A moment hierarchy for spins 3/2 on a 14-site fragment of the simple cubic lattice

All 14 sites have spin s = 3/2. H = Σ J Sᵢ·Sⱼ over 19 bonds:
J = 1 on the path 3–4–…–7, the path 8–9–…–12, 1–2, 1–5, 2–10, 3–8, 4–9, 5–10, 5–13, 6–11, 7–12, 10–14, 13–14
It has 2.7×10⁸ states and 8 site symmetries. Enclose its ground-state energy E₀.

Bounds are rounded outwards (lower ones down, upper ones up). Gaps and percentages come from the printed bounds.

Luttinger–Tisza. As a matrix, J + diag(μ) ⪰ 0 for μ = 2 on {1,2,3,7,8,12,13,14}, 3 on {4,6,9,11} and 5 on {5,10}. Then H + ½Σ μSᵢ² is a sum of squares, and E₀ ≥ −½Σ μ s(s+1) = −½(8×2×3.75 + 4×3×3.75 + 2×5×3.75) ≥ −71.250. With s² instead, unentangled states have ⟨H⟩ ≥ −42.750.

Or split H into solvable pieces and their symmetry images, and add up the minima. S(A) sums the spins on the sites A:
  0.5 S₅·S(1,4,6,10,13) ≥ −0.5×(3/2)×(15/2 + 1) = −6.375; likewise S₁₀·S(2,5,9,11,14)
  0.5 S₄·S(3,5,9) ≥ −0.5×(3/2)×(9/2 + 1) = −4.125; likewise S₆·S(5,7,11), S₉·S(4,8,10) and S₁₁·S(6,10,12)
  0.5 S₁·S(2,5) ≥ −0.5×(3/2)×(3 + 1) = −3; likewise S₂·S(1,10), S₁₃·S(5,14) and S₁₄·S(10,13)
  0.5 S₃·S(4,8) ≥ −0.5×(3/2)×(3 + 1) = −3; likewise S₇·S(6,12), S₈·S(3,9) and S₁₂·S(7,11)
Pairs in several pieces get their full J: 2×0.5 = 1 on 1–2, 1–5, 3–4, 3–8, 4–5, 4–9, 5–10 (and pairs equivalent by symmetry). So E₀ ≥ −2×6.375 − 4×4.125 − 4×3 − 4×3 = −53.25. Luttinger–Tisza's optimum would make 0.5 S₅·S(1,4,6,10,13) ≈ −9.4, below its minimum.

From above, couple spins of sizes a and b to c (a ⊗ b → c), step by step. In a coupled state Sᵢ acts as gᵢS(A) (projection theorem), with g = 1 at first. Joining A to B adds the energy K times the product S(A)·S(B), where K = Σ J gᵢgⱼ over the bonds between them:
  Align S(1,10,13) to 9/2: g = 1/3.
  Align S(2,5,9,11,14) to 15/2: g = 1/5.
  Align S(4,8) to 3: g = 1/2.
  Align S(6,12) to 3: g = 1/2.
  S(6,12) with S₇, 3 ⊗ 3/2 → 3/2: product (3.75 − 12 − 3.75)/2 = −6, K = 2×1×(1/2) = 1, energy −6; g scales by (12 − 6)/3.75 = 8/5 and −3/5.
  S₃ with S(4,8), 3/2 ⊗ 3 → 3/2: product (3.75 − 3.75 − 12)/2 = −6, K = 2×1×(1/2) = 1, energy −6; g scales by (3.75 − 6)/3.75 = −3/5 and 8/5.
  S(1,10,13) with S(3,4,8), 9/2 ⊗ 3/2 → 6: product (42 − 24.75 − 3.75)/2 = 6.75, K = 0, energy 0; g scales by (24.75 + 6.75)/42 = 3/4 and 1/4.
  S(1,3,4,8,10,13) with S(6,7,12), 6 ⊗ 3/2 → 15/2: product (63.75 − 42 − 3.75)/2 = 9, K = 0, energy 0; g scales by (42 + 9)/63.75 = 4/5 and 1/5.
  S(1,3,4,6,7,8,10,12,13) with S(2,5,9,11,14), 15/2 ⊗ 15/2 → 0: product (0 − 63.75 − 63.75)/2 = −63.75, K = 9×1×(1/5)×(1/5) + 6×1×(4/25)×(1/5) = 0.552, energy −35.19.
So E₀ ≤ −2×6 − 35.19 = −47.19, with S = 0.

Matrix-product states of spin 0 keeping 10, 30 and 100 multiplets (1 s) certify E₀ ≤ −50.499, −50.532 and −50.532. From below, minimize ⟨H⟩ over moments that obey ⟨O†O⟩ ≥ 0 for O in a growing span of operators, and two commutator conditions that any ground state meets. Quadratics are Sᵢ·Sⱼ, Sᵢ×Sⱼ and the symmetric traceless tensors SᵢᵃSⱼᵇ (also with i = j). Gaps are relative to the best trial energy, −50.532:
  the identity and the 14 spins, which is Luttinger–Tisza with the best μ (24 moments, <0.1 s): E₀ ≥ −71.250, gap 41%
  + quadratics on the 19 bonds (196 moments, 0.1 s): E₀ ≥ −51.300, gap 1.5%
  + quadratics on 47 pairs within distance 2 (508 moments, 0.4 s): E₀ ≥ −50.766, gap 0.46%
  + quadratics on all 91 pairs (763 moments, 1 s): E₀ ≥ −50.724, gap 0.38%
  + ⟨[H, Sᵢ·Sⱼ×Sₖ]⟩ = 0 (763 moments, 1 s): E₀ ≥ −50.693, gap 0.32%
  + ⟨[O†, [H, O]]⟩ ≥ 0 (763 moments, 4 s): E₀ ≥ −50.658, gap 0.25%
  + Sᵢ(Sⱼ·Sₖ) and Sᵢ·Sⱼ×Sₖ on connected sites (2470 moments, 12 s): E₀ ≥ −50.549, gap 0.034%
So −3.6107 ≤ E₀/14 ≤ −3.6094. Entanglement gains at least −42.75 + 50.532 = 7.782, and the enclosure's width, 0.017, is 0.22% of that.

The quadratics gain 20.526 in reaching −50.724. That bound falls to −52.227 (7% of the gain lost) without Sᵢ·Sⱼ, falls to −61.034 (50% of the gain lost) without Sᵢ×Sⱼ and barely changes without the tensors.

Uncertified mean ⟨Sᵢ·Sⱼ⟩ in the last relaxation (trial state in brackets), for 43 of the 91 pairs:
  distance 1: −3.09 (−3.09) on 2 pairs like 1–2, −2.51 (−2.51) on 4 pairs like 1–5, −2.79 (−2.79) on 4 pairs like 3–4, −3.01 (−3.01) on 2 pairs like 3–8, −2.34 (−2.34) on 4 pairs like 4–5, −2.70 (−2.70) on 2 pairs like 4–9, −2.40 (−2.40) on 5–10
  distance 2: 1.89 (1.89) on 8 pairs like 1–4
  distance 3: −1.79 (−1.79) on 8 pairs like 1–3
  distance 4: 1.72 (1.73) on 8 pairs like 1–8
The pieces' gap of 5.4% arises as the trial state's unrounded correlations give 0.5 S₅·S(1,4,6,10,13) ≈ −6.05 against −6.375, 0.5 S₄·S(3,5,9) ≈ −3.92 against −4.125, 0.5 S₁·S(2,5) ≈ −2.80 against −3 and 0.5 S₃·S(4,8) ≈ −2.90 against −3.

With ⟨H⟩ at most the trial energy, quadratics and commutators certify that in any ground state ⟨Sᵢ·Sⱼ⟩, averaged over the 4 pairs like 4–5, is in [−2.41, −2.26], below the unentangled limit −2.25. Likewise S(S+1) ≤ 0.9, so the total spin is 0. As no loop is frustrated, Lieb–Mattis agrees.